The 3dπ level of ArH¹⁸⁺ at R = 0.25 bohr

An electron in ℝ³ has H = −½Δ − 18/r_A − 1/r_B in atomic units, with A and B fixed 0.25 apart. In ξ = (r_A+r_B)/0.25 and η = (r_B−r_A)/0.25, 3dπ has axial angular momentum m = 1, no node in ξ and one node in η. We enclose the 3dπ eigenvalue E.

Bounds are rounded outwards (lower ones down, upper ones up). Gaps and percentages come from the printed numbers, unless stated otherwise.

At R = 0 the level is the 3d state of charge 19, at −361/18. 2pπ and 3dπ never cross, so at large R they end at −81/2 (n = 2 on A) and −18 (n = 3 on A), 3dπ with parabolic numbers n₁ = 0, n₂ = 1. The united-atom series −361/18 − (722/315)R² estimates −20.199, without proof.

With E = −32p², 2r_Ar_B(H−E) splits into
X = −∂(ξ²−1)∂ + 1/(ξ²−1) + p²(ξ²−1) − 4.75ξ on ξ > 1 and Y = −∂(1−η²)∂ + 1/(1−η²) + p²(1−η²) − 4.25η on |η| < 1.
Let α be X's lowest eigenvalue, and β Y's second. Both grow with p, and they cancel at the p of 3dπ. So any p and λ with α ≥ λ ≥ −β prove E ≥ −32p², and the reverse inequalities prove the reverse.

For a lower bound take p = 0.795 and λ = −6.52, and put ν = 4.75/2p = 475/159 and x = 1.59(ξ−1). Expand in Laguerre functions, f = √x e^(−x/2) Σ cₖLₖ⁽¹⁾(x), whose squared norms go as the binomials C(k+1,1). X is the diagonal 3.18(k+1) − ν(ν−1) − 4.75, plus D†D with D = x d/dx + x/2 − 316/159, minus 0.795/(x+3.18). D†D is a sum of squares that link neighbouring k. The last term is −1/4 plus more squares, since f²x/(x+3.18) is the minimum of (f−d)² + xd²/3.18 over a second series d with coefficients dₖ. Dropping the squares that reach k ≥ 2 can only lower X + 6.52. It leaves a diagonal tail ≥ 5.12 and this form, exact in the proof and rounded here:
−1.237c₀² + 3.885c₁² + (1.487c₀ + 2c₁)² + 0.25(c₀ − d₀)² + 0.5(c₁ − d₁)² + 0.1572(d₀ − d₁)².
Gaussian elimination, here and below on the exact form, gives the pivots 0.407 (d₀), 1.07 (c₀), 0.588 (d₁), 0.0361 (c₁). Each negative one counts an eigenvalue under λ, and with no negative pivot, α ≥ −6.52.

On series Σ (2l+1)uₗPₗ⁽¹⁾(η) of associated Legendre functions, Y − 6.52 has the form Σ C(l+1,2)[(2l+1)(l²+l−10.77)uₗ² + 4.25(l+2)(uₗ−uₗ₊₁)² + 0.632025(l+2)(l+3)(uₗ−uₗ₊₂)²/(2l+3)]. Dropping the squares that reach l ≥ 6 leaves a tail ≥ 31.23 and this symmetric 5×5 band matrix:
l | diagonal | to l+1 | to l+2 | pivot
1 | −12.04 | −12.75 | −1.517 | −12.0
2 | −2.383 | −51 | −5.417 | 11.1
3 | 244.3 | −127.5 | −12.64 | 25.0
4 | 1219 | −255 | – | 298
5 | 3441 | – | – | 3065
With one negative pivot, β ≥ 6.52 and E ≥ −32(0.795)² ≥ −20.23.

For an upper bound keep every square, but set the coefficients with k ≥ 2 or l ≥ 6 to zero, which can only raise α and β. At p = 0.79, λ = −6.55 and ν = 475/158, X + 6.55 gives
−1.322c₀² + 3.677c₁² + (1.506c₀ + 2c₁)² + 2(0.5063c₁)² + 0.25(c₀ − d₀)² + 0.5(c₁ − d₁)² + 0.1582(d₀ − d₁)² + 0.4747d₁²,
with pivots 0.408 (d₀), 1.04 (c₀), 1.06 (d₁), −0.0480 (c₁), so α < −6.55. Y − 6.55 gives Σ C(l+1,2)[(2l+1)(l²+l−10.8)uₗ² + 4.25(l+2)(uₗ−uₗ₊₁)² + 0.6241(l+2)(l+3)(uₗ−uₗ₊₂)²/(2l+3)]:
l | diagonal | to l+1 | to l+2 | pivot
1 | −12.15 | −12.75 | −1.498 | −12.2
2 | −2.901 | −51 | −5.349 | 10.5
3 | 242.9 | −127.5 | −12.48 | 9.86
4 | 1240 | −255 | – | −1128
5 | 3922 | – | – | 4084
With 2 negative pivots, β < 6.55 and E < −19.97.

Keeping N Laguerre and L Legendre terms, and tuning p, gives these bounds on E. The spreads are the distances between the two bounds on α, and on β, at the true p.
N | L | α spread | β spread | lower | upper | gap/(−E) | time
0 | 0 | – | – | −49.7 | none | – | 4 ms
2 | 3 | 0.05 | 0.7 | −22.2 | −19.9 | 11% | 8 ms
2 | 5 | 0.05 | 0.001 | −20.19 | −20.03 | 0.80% | 6 ms
3 | 5 | 0.0006 | 0.001 | −20.1115 | −20.1071 | 0.022% | 8 ms
4 | 7 | 4×10⁻⁵ | 1×10⁻⁷ | −20.108031 | −20.107934 | 0.00048% | 7 ms
5 | 7 | 4×10⁻⁶ | 1×10⁻⁷ | −20.107989 | −20.107978 | 5.5×10⁻⁵% | 7 ms
6 | 7 | 6×10⁻⁷ | 1×10⁻⁷ | −20.1079845 | −20.1079826 | 9.4×10⁻⁶% | 7 ms
The first row, with no squares, solves 4p + 2.375/p − 5.640625/p² = 3.25. With long cuts but one whole group of squares omitted, the bound is −40.9 without 4.25(1−η) (103% too low), −23.0 without D†D (14% too low), −21.3 without p²(1−η²) (5.9% too low) and −20.43 without the differences of the dₖ (1.6% too low). The estimate −20.199 was 0.45% too low.

Uncertified, the eigenfunctions of X and Y for 3dπ have ⟨ξ⟩ = 3.301, ⟨ξ²⟩ = 12.70, ⟨η⟩ = −0.045 and ⟨η²⟩ = 0.362. So ⟨1/r_A⟩ = 8(3.301 − 0.045)/(12.70 − 0.362) = 2.11, ⟨1/r_B⟩ = 8(3.301 + 0.045)/(12.70 − 0.362) = 2.17. Their unrounded values give ⟨−½Δ⟩ = 20.1 and, by the virial theorem, dE/dR = 0.11.

Changing B's charge at R = 0.25, cuts that reach a gap of 0.01% before rounding give:
Z_B | p | N | L | E
0 | 0.75 | 3 | 6 | [−18.001, −17.999]
0.25 | 0.76 | 3 | 6 | [−18.517, −18.514]
0.5 | 0.77 | 3 | 6 | [−19.040, −19.037]
0.75 | 0.78 | 3 | 6 | [−19.571, −19.568]
1 | 0.79 | 3 | 6 | [−20.109, −20.107]
1.25 | 0.80 | 3 | 6 | [−20.656, −20.653]
1.5 | 0.81 | 3 | 6 | [−21.210, −21.208]